Bounds on the magnetization of the extended Hubbard model on the zigzag ladder at n = 2/3

Spin-½ electrons move on an infinite one-dimensional lattice. The bonds are of two types:
  α (first neighbours): j–(j+1)
  β (second neighbours): j–(j+2)
Each site has four bonds.

  H = Σ_bonds [−t T_ij + V n_i n_j] + Σ_sites U d_i,

with T_ij = Σ_σ (c†_iσ c_jσ + h.c.), n_i = n_i↑ + n_i↓ and d_i = n_i↑ n_i↓. Here t = 1, V = −0.5 and U = 5. There are n = 2/3 electrons per site. Let m be twice the total Sᶻ per site, and e(m) the lowest energy per site at that m. How large can m be in a ground state, with and without a field term −b m?

Bounds are rounded outwards (lower ones down, upper ones up), the lines' intercepts down and trial values Φ up; a tiny safety margin can shift even round values. Percentages come from the printed numbers, and the percentage of saturation is rounded up.

Lower bounds come from Anderson's argument. In a symmetry-averaged state equivalent terms have equal means, so one cell of H − μ Σ n_i − 2bSᶻ has the same mean as any cluster operator h with the same total coefficient for each type of term. That mean is at least the lowest level of h over all particle numbers. The coefficients are optimized on the sites 0 1 2 3, and then on 0 1 2 3 4 5 6, there with T_ij and S_i·S_j allowed on further pairs (S_i the spin at i), in 4 s a point. Upper bounds are from matrix-product states of bond dimension up to 56. The gap between the two is given relative to the energy 1.227 that the lowest trial state gains over uncorrelated sites, filled at random so as to minimize just the on-site terms. These have energy −0.444.

At m = 1/6, with sites numbered from 1 as listed, the coefficients on four sites, at μ = −0.59 and b = 0.39, round to
  h = −0.88(T_12 + T_34)/2 − 0.12 T_23 − (T_13 + T_24)/2 + 2.43(d_1 + d_4)/2 + 2.57(d_2 + d_3)/2 − 0.38(n_1 n_2 + n_3 n_4)/2 − 0.12 n_2 n_3 − 0.5(n_1 n_3 + n_2 n_4)/2 + 0.23(n_1 + n_4)/2 + 0.36(n_2 + n_3)/2 − 0.2(Sᶻ_1 + Sᶻ_4)/2 − 0.58(Sᶻ_2 + Sᶻ_3)/2.
With 0, 1, 2, … electrons the lowest levels are about 0.00, −0.95, −1.631, −1.632, −1.635, −1.08, −0.32, 0.80, 2.18. The proved minimum gives e ≥ −1.6347 − 0.59 × 2/3 + 0.39 × 1/6 ≥ −1.964. A separate certificate, not shown, has less rounded coefficients, and its own minimum over all particle numbers gives −1.961.

At m = 1/2, the coefficients on four sites, at μ = −1.61 and b = 1.7, round to
  h = −0.63(T_12 + T_34)/2 − 0.37 T_23 − (T_13 + T_24)/2 + 2.41(d_1 + d_4)/2 + 2.59(d_2 + d_3)/2 − 0.29(n_1 n_2 + n_3 n_4)/2 − 0.21 n_2 n_3 − 0.5(n_1 n_3 + n_2 n_4)/2 + 0.59(n_1 + n_4)/2 + 1.02(n_2 + n_3)/2 − 1.17(Sᶻ_1 + Sᶻ_4)/2 − 2.23(Sᶻ_2 + Sᶻ_3)/2.
The levels are about 0.00, −1.05, −1.254, −1.256, −1.12, −0.51, 0.74, 2.51, 4.22. The proved minimum gives e ≥ −1.2563 − 1.61 × 2/3 + 1.7 × 0.5 ≥ −1.480. A separate certificate with less rounded coefficients gives −1.479.

The table's other lower bounds, including all those on 7 sites, come from separate certificates that are not shown. Unless stated otherwise, what follows uses the better lower bound in each row. Full polarization is m = 2/3. Each certificate holds at every m, as a line of slope b below e(m).
m | lower bound, 4 sites | lower bound, 7 sites | upper bound | gap | the better bound's line
0 | −1.991 | −1.761 | −1.671 | 7.3% | −1.761
1/6 | −1.961 | −1.717 | −1.620 | 7.9% | −1.819 + 0.607m
2/9 | −1.895 | −1.681 | −1.588 | 7.6% | −1.836 + 0.695m
1/3 | −1.735 | −1.589 | −1.496 | 7.6% | −1.926 + 1.011m
4/9 | −1.566 | −1.446 | −1.372 | 6.0% | −2.093 + 1.454m
1/2 | −1.479 | −1.365 | −1.299 | 5.4% | −2.113 + 1.496m
2/3 | −1.165 | −1.109 | −1.061 | 3.9% | –
At full polarization any large enough b will do, so no line is listed.

Without a field, no line may lie above a trial energy at the ground state's m. Here the state with m = 0 reaches −1.671, so m ≤ (−1.671 + 1.836)/0.695 ≤ 0.24. That is 36% of saturation at most. By convexity and spin reversal e(0) is the minimum, so full polarization costs at least −1.109 + 1.671 = 0.562 and at most −1.061 + 1.761 = 0.7 per site. To beat the state with m = 4/9, saturation needs b ≥ (−1.109 + 1.372)/(2/9) ≥ 1.183.

In a field, m minimizes e − bm. A line a + sm and a trial value Φ of e − bm then require a + (s − b)m ≤ Φ.
  At b = 0.3 the state with m = 0 reaches −1.671, so m ≤ (−1.671 + 1.926)/(1.011 − 0.3) ≤ 0.36.
  At b = 0.6 the state with m = 2/9 reaches −1.721, so m ≤ (−1.721 + 2.093)/(1.454 − 0.6) ≤ 0.44.
  At b = 0.9 the state with m = 1/3 reaches −1.796, so m ≥ (−1.796 + 1.761)/(0 − 0.9) ≥ 0.03 and m ≤ (−1.796 + 2.113)/(1.496 − 0.9) ≤ 0.54.
  At b = 1.2 the state with m = 4/9 reaches −1.905, so m ≥ (−1.905 + 1.819)/(0.607 − 1.2) ≥ 0.14.

Convexity also brackets the field that holds a given m between chords (lower limits under 0.01 are left out):
  m = 1/6: b ≤ (−1.372 + 1.717)/(5/18) ≤ 1.25
  m = 2/9: b ≤ (−1.299 + 1.681)/(5/18) ≤ 1.38
  m = 1/3: b ≥ (−1.589 + 1.671)/(1/3) ≥ 0.24 and b ≤ (−1.061 + 1.589)/(1/3) ≤ 1.59
  m = 4/9: b ≥ (−1.446 + 1.588)/(2/9) ≥ 0.63 and b ≤ (−1.061 + 1.446)/(2/9) ≤ 1.74
  m = 1/2: b ≥ (−1.365 + 1.588)/(5/18) ≥ 0.80 and b ≤ (−1.061 + 1.365)/(1/6) ≤ 1.83